Ground-state bootstrap of a ring of double wells with one diagonal

On the whole of ℝ⁴, with ħ = 1, H = 0.5p_x² + 0.5p_y² + 0.5p_z² + 0.125p_w² + V and
  V = −0.5(x² + y² + z² + w²) + 0.5(x⁴ + y⁴ + z⁴ + w⁴) + [(x² − w²)² + (x² − y²)² + (x² − z²)² + (z² − w²)²] + (y − z)⁴.
Bound the ground energy E₀ on both sides.

Bounds, including derived ones, are rounded outwards (lower ones down, upper ones up). Widths, growth factors and percentages come from the printed numbers.

Expanded, V = 3.5x⁴ − 2x²y² − 2x²z² − 2x²w² + 2.5y⁴ − 4y³z + 6y²z² − 4yz³ + 3.5z⁴ − 2z²w² + 2.5w⁴ − 0.5x² − 0.5y² − 0.5z² − 0.5w². The ground state is invariant under w → −w, x → −x and (y, z) → (−y, −z). The partial derivatives of V are
  V_x = 14x³ − 4xy² − 4xz² − 4xw² − x
  V_y = −4x²y + 10y³ − 12y²z + 12yz² − 4z³ − y
  V_z = −4x²z − 4y³ + 12y²z − 12yz² + 14z³ − 4zw² − z
  V_w = −4x²w − 4z²w + 10w³ − w
Stationarity, ⟨[H, O]⟩ = 0, gives
  O = xp_x: ⟨p_x²⟩ = 14⟨x⁴⟩ − 4⟨x²y²⟩ − 4⟨x²z²⟩ − 4⟨x²w²⟩ − ⟨x²⟩
  O = yp_y: ⟨p_y²⟩ = −4⟨x²y²⟩ + 10⟨y⁴⟩ − 12⟨y³z⟩ + 12⟨y²z²⟩ − 4⟨yz³⟩ − ⟨y²⟩
  O = zp_z: ⟨p_z²⟩ = −4⟨x²z²⟩ − 4⟨y³z⟩ + 12⟨y²z²⟩ − 12⟨yz³⟩ + 14⟨z⁴⟩ − 4⟨z²w²⟩ − ⟨z²⟩
  O = wp_w: ⟨p_w²⟩ = −16⟨x²w²⟩ − 16⟨z²w²⟩ + 40⟨w⁴⟩ − 4⟨w²⟩
  O = yp_z − zp_y: −4⟨y⁴⟩ + 2⟨y³z⟩ + 2⟨yz³⟩ − 4⟨yzw²⟩ + 4⟨z⁴⟩ = 0
So E₀ = ⟨ε⟩, with ε = 10.5x⁴ − 6x²y² − 6x²z² − 6x²w² + 7.5y⁴ − 12y³z + 18y²z² − 12yz³ + 10.5z⁴ − 6z²w² + 7.5w⁴ − x² − y² − z² − w².

Every state has ⟨O†O⟩ ≥ 0, and the ground state also has ⟨O†[H, O]⟩ ≥ 0, as O cannot lower its energy. For O = ∂_x + W, with a polynomial W, these are ⟨P⟩ ≥ 0 and ⟨N⟩ ≥ 0, where
  P = xV_x + W² − W_x, N = ½V_xx − 2WV_x + 0.5W_x² + 0.5W_y² + 0.5W_z² + 0.125W_w², and likewise in the other variables, with their own ⟨p²⟩ from above as the first term of P.

From below:
  O = ∂_x + 0.9x: P₁ = 14x⁴ − 4x²y² − 4x²z² − 4x²w² − 0.19x² − 0.9
  O = ∂_y + 1.6y − 0.9z: P₂ = −4x²y² + 10y⁴ − 12y³z + 12y²z² − 4yz³ + 1.56y² − 2.88yz + 0.81z² − 1.6
  O = ∂_z − 0.9y + 1.5z: P₃ = −4x²z² − 4y³z + 12y²z² − 12yz³ + 14z⁴ − 4z²w² + 0.81y² − 2.7yz + 1.25z² − 1.5
  O = ∂_w + 0.9w: P₄ = −16x²w² − 16z²w² + 40w⁴ − 3.19w² − 0.9
  ε − 0.5P₁ − 0.5P₂ − 0.5P₃ − 0.125P₄ = 3.5x⁴ − 2x²y² − 2x²z² − 2x²w² + 2.5y⁴ − 4y³z + 6y²z² − 4yz³ + 3.5z⁴ − 2z²w² + 2.5w⁴ − 0.905x² − 2.185y² + 2.79yz − 2.03z² − 0.60125w² + 2.1125
This equals 0.96 + vᵀGv, where the positive pivots of G's Gaussian elimination show that it is a sum of squares:
  v = (w², z², yz, y², x², 1), G = [2.5, −1, 0, 0, −1, −0.300625; −1, 3.5, −2, 1.9, −1, −1.015; 0, −2, 2.2, −2, 0, 1.395; 0, 1.9, −2, 2.5, −1, −1.0925; −1, −1, 0, −1, 3.5, −0.4525; −0.300625, −1.015, 1.395, −1.0925, −0.4525, 1.1525], pivots ≈ 2.5, 3.1, 0.91, 0.68, 0.35, 0.058
Hence E₀ ≥ 0.96.

From above:
  O = ∂_x + 6x: N₅ = −168x⁴ + 48x²y² + 48x²z² + 48x²w² + 33x² − 2y² − 2z² − 2w² + 17.5
  O = ∂_y + 4.2y + 0.1z: N₆ = 33.6x²y² + 0.8x²yz − 84y⁴ + 98.8y³z − 98.4y²z² + 31.2yz³ + 0.8z⁴ − 2x² + 23.4y² − 11.8yz + 6z² + 8.325
  O = ∂_z + 0.1y + 5.2z: N₇ = 0.8x²yz + 41.6x²z² + 0.8y⁴ + 39.2y³z − 122.4y²z² + 122yz³ + 0.8yzw² − 145.6z⁴ + 41.6z²w² − 2x² + 6y² − 11.8yz + 31.4z² − 2w² + 13.025
  O = ∂_w + 9.7w: N₈ = 77.6x²w² + 77.6z²w² − 194w⁴ − 2x² − 2z² + 34.4w² + 11.26125
  −ε − 0.08N₅ − 0.1N₆ − 0.09N₇ − 0.05N₈ = 2.94x⁴ − 1.2x²y² − 0.152x²yz − 1.584x²z² − 1.72x²w² + 0.828y⁴ − 1.408y³z + 2.856y²z² − 2.1yz³ − 0.072yzw² + 2.524z⁴ − 1.624z²w² + 2.2w⁴ − 1.16x² − 1.72y² + 2.242yz − 2.166z² − 0.38w² − 3.9678125
This equals −6.1 + vᵀGv:
  v = (w², z², yz, y², x², 1), G = [2.2, −0.812, −0.036, 0, −0.86, −0.19; −0.812, 2.524, −1.05, 0.9, −0.792, −1.083; −0.036, −1.05, 1.056, −0.704, −0.076, 1.121; 0, 0.9, −0.704, 0.828, −0.6, −0.86; −0.86, −0.792, −0.076, −0.6, 2.94, −0.58; −0.19, −1.083, 1.121, −0.86, −0.58, 2.1321875], pivots ≈ 2.2, 2.2, 0.55, 0.33, 0.70, 0.10
Hence E₀ ≤ 6.1.

Give weight 1 to x, y, z and w and weight 2 to each momentum. Both conditions, for all O up to a total weight, and stationarity, for products of two such O, form a semidefinite program in the moments. Its least and greatest ⟨H⟩ bound E₀, and its duals are checked exactly. The width between the bounds is relative to the zero-point energy, E₀ − min V ≈ 3.19.

constraints | free moments | lower | upper | width | seconds
⟨V⟩ with position moments only | 19 | −0.5001 | none | — | 0.05
weight 2, without ⟨O†[H, O]⟩ ≥ 0 | 18 | 1.03 | none | — | 0.08
weight 2 (19 operators) | 18 | 1.03 | 5.54 | 1.4 | 0.1
weight 3 (55 operators) | 56 | 2.659 | 3.05 | 0.12 | 0.4
weight 4 (140 operators) | 138 | 2.68892 | 2.707 | 0.0057 | 4
weight 5 (316 operators) | 322 | 2.689608 | 2.68986 | 7.9×10⁻⁵ | 90

Trial states give E₀ ≤ 2.87 (Hartree product) and E₀ ≤ 2.689634 (15 oscillator states a variable). The bootstrap's upper bound passes the first at weight 4.

With constraints left out at weight 3, each bound's distance from the opposite end of the best interval, [2.689608, 2.689634], grows by the factor in brackets:

restriction | lower | upper
momenta appear in no product | 2.641 (×1.6) | 5.25 (×7.1)
no O of weight 3 acts on x | 2.07 (×20) | 3.80 (×3.1)
no O of weight 3 acts on y | 2.23 (×15) | 3.51 (×2.3)
no O of weight 3 acts on z | 2.15 (×18) | 3.69 (×2.8)
no O of weight 3 acts on w | 2.34 (×11) | 3.23 (×1.5)

The same constraints bound other means. The further columns are uncertified.

mean of | certified at weight 3 | a loose optimum at weight 2, without ⟨O†[H, O]⟩ ≥ 0 | Hartree product state
x² | [0.214, 0.290] | 0.5683 | 0.23
y² | [0.234, 0.297] | 0.49 | 0.21
z² | [0.209, 0.277] | 0.51 | 0.19
w² | [0.16, 0.29] | 0.55 | 0.19
x²y² | [0.055, 0.122] | 0.33 | 0.048
z²w² | [0.038, 0.113] | 0.31 | 0.036
y²w² | [0.039, 0.110] | 0.32 | 0.039
x⁴ | [0.140, 0.214] | 0.3580 | 0.14
p_x² | [1.09, 1.37] | 0.44 | 1.14

The loose optimum has ⟨x⁴⟩/⟨x²⟩² = 1.11, while the true ratio is in [1.6, 4.7]. A Gaussian with variances 0.21, 0.2, 0.18 and 0.16 gives E₀ ≤ 2.962, above the best upper bound by 8.5% of the zero-point energy. The harmonic approximation min V + ½Σω, with min V ≈ −0.5 and ω ≈ 1.01, 2.13, 3.07, 4.19, gives 4.7, which is provably too high.